How much do the electrons of Bk¹⁹⁺ repel?

The berkelium ion Bk¹⁹⁺ has 78 electrons and a fixed nucleus, with H = Σᵢ(−½∇ᵢ² − 97/rᵢ) + W (continuum, nonrelativistic, atomic units), where W sums 1/rᵢⱼ over 3003 pairs. Bound ⟨W⟩ and ⟨Σ1/rᵢ⟩ in an exact ground state, of energy E.

Bounds are rounded outwards (lower ones down, upper ones up). The gap and percentages come from the printed numbers.

The Hartree–Fock determinant [Xe] 4f¹⁴ 5d¹⁰ ¹S gives E ≤ −28992. So for any number t, a lower bound L on H + tW gives, in the ground state, t⟨W⟩ ≥ L − E ≥ L + 28992. Smearing the 78 electrons to Gaussians of width s lowers their repulsion, and their difference from a screening charge (charges q shaped like exp(−r²/a²)) has a positive Coulomb energy. Dropping that square gives Onsager's inequality W ≥ Σᵢu(rᵢ) − D, with u(r) = maxₛ[Σq erf(r/√(a² + s²))/r − 1/(√(2π)s)] and D = ΣΣqq′/√(π(a² + a′²)). That leaves independent electrons, whose lowest levels we add up. At t = 0, (q, a) = (3.3, 0.02), (13.1, 0.072), (32.5, 0.21), (29.1, 0.54) gives D ≤ 10022.72 (the unrounded sum of self-energies near 217, 951, 2007, 626 and cross terms near 653, 574, 201, 2164, 790, 1842). At a few radii, with one term for each Gaussian and the smeared electron's self-energy last, adding the terms as rounded:

r | best s | u(r) | screened charge 97 − ru
0.01 | 0.011 | 153 + 202 + 174 + 61 − 36 = 554 | 91.5
0.03 | 0.016 | 99 + 190 + 173 + 61 − 25 = 498 | 82.1
0.1 | 0.035 | 33.0 + 120.9 + 160.4 + 60.0 − 11.4 = 362.9 | 60.7
0.3 | 0.083 | 11.0 + 43.7 + 101.8 + 54.6 − 4.8 = 206.3 | 35.1
1 | 0.33 | 3.30 + 13.10 + 32.49 + 28.36 − 1.21 = 76.04 | 21.0

Lower bounds on the filled levels of −½∇² − 97/r + u are 1s² −4166.50, 2s² −748.29, 2p⁶ −727.68, 3s² −205.08, 3p⁶ −194.45, 3d¹⁰ −174.07, 4s² −65.27, 4p⁶ −60.16, 4d¹⁰ −50.47, 4f¹⁴ −36.92, 5s² −25.50, 5p⁶ −23.34, 5d¹⁰ −19.39, so E ≥ −19411.24 − 10022.72 ≥ −29434. That gap, 442 or 1.5% of the upper bound's size, gets divided by t, so t can't be small, while a large t distorts the atom.

The ground state's kinetic energy is |E| (virial theorem), so rescaling it gives the sharper 2|E| − t⟨W⟩ ≤ 2√(|E||L|). As |E| − √(|E||L|) grows with |E| here, 28992 may stand for |E|. The table shows both versions.

t | L | ⟨W⟩, plain | ⟨W⟩, rescaled
−1 | −41024 | ≤ 12032 | ≤ 10991
−0.95 | −40346 | ≤ 11952 | ≤ 10967
−0.7 | −37104 | ≤ 11589 | ≤ 10875
−0.5 | −34696 | ≤ 11408 | ≤ 10897
−0.3 | −32458 | ≤ 11554 | ≤ 11228
−0.2 | −31405 | ≤ 12065 | ≤ 11824
−0.1 | −30396 | ≤ 14040 | ≤ 13875
0.07 | −28790 | ≥ 2885 | ≥ 2890
0.15 | −28083 | ≥ 6060 | ≥ 6108
0.2 | −27659 | ≥ 6665 | ≥ 6743
0.3 | −26858 | ≥ 7113 | ≥ 7249
0.5 | −25488 | ≥ 7008 | ≥ 7233
0.7 | −24435 | ≥ 6510 | ≥ 6788

At t = −0.7, with u and D multiplied by 0.3, (q, a) = (2.5, 0.017), (11.6, 0.058), (34.4, 0.16), (29.5, 0.34) gives 0.3D ≤ 3973.63 (the unrounded sum of self-energies near 44.0, 278, 885, 306 and cross terms near 162, 181, 73.3, 794, 336, 914) and, per electron, the lower bounds 1s² −4514.24, 2s² −1023.00, 2p⁶ −1015.73, 3s² −408.49, 3p⁶ −404.26, 3d¹⁰ −396.22, 4s² −211.42, 4p⁶ −208.97, 4d¹⁰ −204.36, 4f¹⁴ −198.09, 5s² −128.40, 5p⁶ −127.00, 5d¹⁰ −124.41, so H + tW ≥ −33130.02 − 3973.63 ≥ −37104. Hence ⟨W⟩ ≤ 2(28992 − √(28992 × 37104))/(−0.7) ≤ 10875.

At t = 0.3, with u and D multiplied by 1.3, (q, a) = (4.1, 0.023), (16.3, 0.089), (35.2, 0.29), (19.6, 0.95) gives 1.3D ≤ 10555.64 (the unrounded sum of self-energies near 379, 1548, 2216, 210 and cross terms near 1066, 728, 124, 2775, 491, 1019) and, per electron, the lower bounds 1s² −4072.10, 2s² −678.06, 2p⁶ −653.05, 3s² −157.12, 3p⁶ −144.87, 3d¹⁰ −121.46, 4s² −32.35, 4p⁶ −27.07, 4d¹⁰ −17.28, 5s² −4.34, 4f¹⁴ −4.20, 5p⁶ −2.67, 5d¹⁰ −0.14, so H + tW ≥ −16301.50 − 10555.64 ≥ −26858. Hence ⟨W⟩ ≥ 2(28992 − √(28992 × 26858))/0.3 ≥ 7249.

So 7249 ≤ ⟨W⟩ ≤ 10875, around the determinant's 9657. The width is 38% of that value and 8.2 times the energy gap, and rescaling removed 16% of the plain interval. The virial theorem also gives 97⟨Σ1/rᵢ⟩ = ⟨W⟩ + 2|E|, so ⟨Σ1/rᵢ⟩ is between (7249 + 57984)/97 ≥ 672 and (10875 + 58868)/97 ≤ 719. The determinant has 2 × 96.4 + 2 × 22.9 + 6 × 23.0 + 2 × 9.1 + 6 × 9.0 + 10 × 9.0 + 2 × 4.2 + 6 × 4.1 + 10 × 4.0 + 14 × 3.7 + 2 × 2.0 + 6 × 1.9 + 10 × 1.8 ≈ 697, subshell by subshell. The ratio of repulsion to nuclear attraction, ⟨W⟩/(⟨W⟩ + 2|E|), lies between 0.109 and 0.158.